Two-sided bounds on the π ionization energies of tetrathiafulvalene

Tetrathiafulvalene, C₆H₄S₄, has the SMILES C1=CSC(=C2SC=CS2)S1, whose order numbers its heavy atoms. It is held planar, with these (y, z) in Å and their images under y → −y and z → −z: C1 (0.67, −3.15), S3 (−1.46, −1.62), C4 (0, −0.67). Hydrogens lie on the outer bisectors, with C–H = 1.09 Å. Ĥ is the Coulomb Hamiltonian of 14 π electrons (90 more are frozen) in 10 orbitals: π₁² π₂² π₃² π₄² π₅² π₆² π₇² of Hartree–Fock (RHF) in 6-31G, and the 3 virtual π combinations closest to the STO-3G space. Its rounded integrals define a finite-basis problem, not the continuum one. Energies are in eV, with totals counted from E(RHF) = −1819.230 Eh. The Fock levels are π₁ −15.80 (21% each on C4 and C5), π₂ −14.38, π₃ −11.92 (17% each on C4 and C5), π₄ −11.38, π₅ −10.92, π₆ −9.21, π₇ −6.68, π₈ 6.53 (42% each on C4 and C5), π₉ 6.61 and π₁₀ 6.64. Percentages are uncertified weights of orbitals on atoms and, below, of vectors in excitations i → a of the RHF determinant (only the largest are listed).

ψ is the lowest of 1280 ¹Ag states (in D₂h). Bound the vertical ionization energies I₁ ≤ I₂ ≤ …, counted within each symmetry, to ²B₃u, ²B₂g and ²Au states of C₆H₄S₄⁺ in the same orbitals, with trial spaces of up to n + 1 holes and n particles (1h, 2h1p, …) and sharp floors under higher levels. Bounds are rounded outwards. Widths are taken from the printed bounds; other table entries, intermediate steps and diagnostics use unrounded values.

As exceptions, the intervals for I + ε and comparisons between bounds come from the printed numbers. In the tables, the Ritz value θ₁ is an upper bound, and so is rounded up.

A converged Temple bound fixes ψ's energy at −2.3006. Counted from there, Ritz values θ_j are upper bounds on I_j. Let W be the Gram matrix of their residuals, with W₁₁ = σ₁². Let β_m be level m + 1, rounded down after an untimed diagonalization and proved by a Cholesky factorization, so that I_(m+1) ≥ β_m. If θ_m < β_m, the eigenvalues of the m×m matrix θ_j δ_jk − W_jk/√((β_m − θ_j)(β_m − θ_k)) are lower bounds on I₁ to I_m (Lehmann; Temple for m = 1).

²B₃u has 3470 states, beginning with 89% π₇ hole, 74% π₃ hole, 41% π₁ hole and 45% π₆ π₇ → π₈, and β₁ = 11.42, β₂ = 13.81 and β₃ = 15.83. The bare π₇ hole has θ = 6.678 + 2.301, and 17% of its variance is from 2h1p terms; its largest part is 12% π₃ π₆ π₇ → π₉ π₁₀. At 3h2p, θ₁ = 6.858, θ₂ = 11.723, W₁₁ = 5.276, W₂₂ = 7.525 and |W₁₂| = 0.7487. Temple gives I₁ ≥ 6.858 − 5.276/(11.42 − 6.858) ≈ 5.70. For m = 2 the diagonal is 6.858 − 5.276/6.952 = 6.10 and 11.723 − 7.525/2.087 = 8.12, and the coupling 0.7487/√(6.952×2.087) = 0.197, so I₁ ≥ 6.08 and I₂ ≥ 8.13.
space | size | ms | θ₁ | σ₁ | I₁ ≥ (m = 1) | I₁ ≥ (m = 2) | I₁ ≥ (m = 3) | I₂ without β₁ | I₃ without β₂
1h | 3 | 26 | 8.98 | 6.70 | −9.40 | – | – | ≤ 14.23 | ≤ 18.10
2h1p | 37 | 26 | 8.47 | 6.08 | −4.02 | −33.09 | −227 | [1.56, 13.10] | [3.52, 15.69]
3h2p | 320 | 30 | 6.86 | 2.30 | 5.70 | 6.08 | 3.62 | [8.13, 11.73] | [9.99, 14.48]
4h3p | 1188 | 220 | 6.80 | 1.79 | 6.10 | 6.33 | 6.42 | [10.88, 11.50] | [12.04, 13.93]
5h4p | 2468 | 1400 | 6.717 | 0.384 | 6.685 | 6.695 | 6.700 | [11.352, 11.429] | [13.47, 13.84]
6h5p | 3268 | 3100 | 6.7147 | 0.232 | 6.7032 | 6.7070 | 6.7087 | [11.4166, 11.4215] | [13.780, 13.819]
At 6h5p, m = 3 is 1.9 times as tight as Temple. At 3h2p, m = 3 is 2.8 times looser than Temple.

²B₂g has 3470 states, beginning with 87% π₆ hole, 78% π₇² → π₈, 71% π₂ hole and 19% π₅ π₆ → π₁₀, and β₁ = 11.88, β₂ = 13.45 and β₃ = 16.05. The bare π₆ hole has θ = 9.205 + 2.301, and 17% of its variance is from 2h1p terms; its largest part is 8.8% π₂ π₃ π₆ → π₉ π₁₀. At 3h2p, Temple gives I₁ ≥ 9.293 − 2.405²/(11.88 − 9.293) ≈ 7.05.
space | size | ms | θ₁ | σ₁ | I₁ ≥ (m = 1) | I₁ ≥ (m = 2) | I₁ ≥ (m = 3) | I₃ without β₂
1h | 2 | 16 | 11.51 | 6.61 | −106 | – | – | –
2h1p | 37 | 23 | 10.91 | 6.01 | −26.04 | – | −50.66 | [4.05, 15.47]
3h2p | 317 | 28 | 9.30 | 2.41 | 7.05 | −55.75 | 4.69 | [9.46, 13.85]
4h3p | 1188 | 180 | 9.21 | 1.82 | 7.96 | 8.41 | 8.69 | [11.96, 13.57]
5h4p | 2462 | 1300 | 9.126 | 0.431 | 9.057 | 9.081 | 9.098 | [13.25, 13.47]
6h5p | 3268 | 3000 | 9.1226 | 0.251 | 9.0997 | 9.1080 | 9.1134 | [13.420, 13.457]
At 6h5p, m = 3 is 2.5 times as tight as Temple. At 3h2p, m = 2 is 29 times looser than Temple.

²Au has 3460 states, beginning with 85% π₅ hole, 35% π₇² → π₁₀, 42% π₆² → π₁₀ and 67% π₄ π₇ → π₈, and β₁ = 12.16, β₂ = 14.86 and β₃ = 15.98. The bare π₅ hole has θ = 10.925 + 2.301, and 17% of its variance is from 2h1p terms; its largest part is 10% π₃ π₅ π₆ → π₉ π₁₀. At 3h2p, Temple gives I₁ ≥ 10.576 − 2.826²/(12.16 − 10.576) ≈ 5.53.
space | size | ms | θ₁ | σ₁ | I₁ ≥ (m = 1) | I₁ ≥ (m = 2) | I₁ ≥ (m = 3)
1h | 1 | 8 | 13.23 | 7.35 | – | – | –
2h1p | 40 | 22 | 12.50 | 6.52 | – | −15.28 | –
3h2p | 315 | 27 | 10.58 | 2.83 | 5.53 | −0.46 | –
4h3p | 1192 | 180 | 10.48 | 2.23 | 7.52 | 9.34 | 9.57
5h4p | 2456 | 1300 | 10.349 | 0.555 | 10.178 | 10.280 | 10.293
6h5p | 3270 | 3100 | 10.346 | 0.381 | 10.265 | 10.313 | 10.319
At 4h3p, m = 3 is 3.3 times as tight as Temple. At 3h2p, m = 2 is 2.2 times looser than Temple.

The best bounds, including those from β, compare with Koopmans' theorem (ε is the Fock level, as rounded) as follows, for the distinct tabulated levels enclosed to within 2 eV:
state | largest part | I | width/I | Koopmans' −ε | I + ε
1 ²B₃u | 89% π₇ hole | [6.7087, 6.7147] | 0.089% | 6.68 | [0.0287, 0.0347]
1 ²B₂g | 87% π₆ hole | [9.1134, 9.1226] | 0.10% | 9.21 | [−0.0966, −0.0874]
1 ²Au | 85% π₅ hole | [10.319, 10.346] | 0.26% | 10.92 | [−0.601, −0.574]
2 ²B₃u | 74% π₃ hole | [11.42, 11.4215] | 0.013% | 11.92 | [−0.5000, −0.4985]
3 ²B₂g | 71% π₂ hole | [13.45, 13.457] | 0.052% | 14.38 | [−0.930, −0.923]
3 ²B₃u | 41% π₁ hole | [13.81, 13.819] | 0.065% | – | –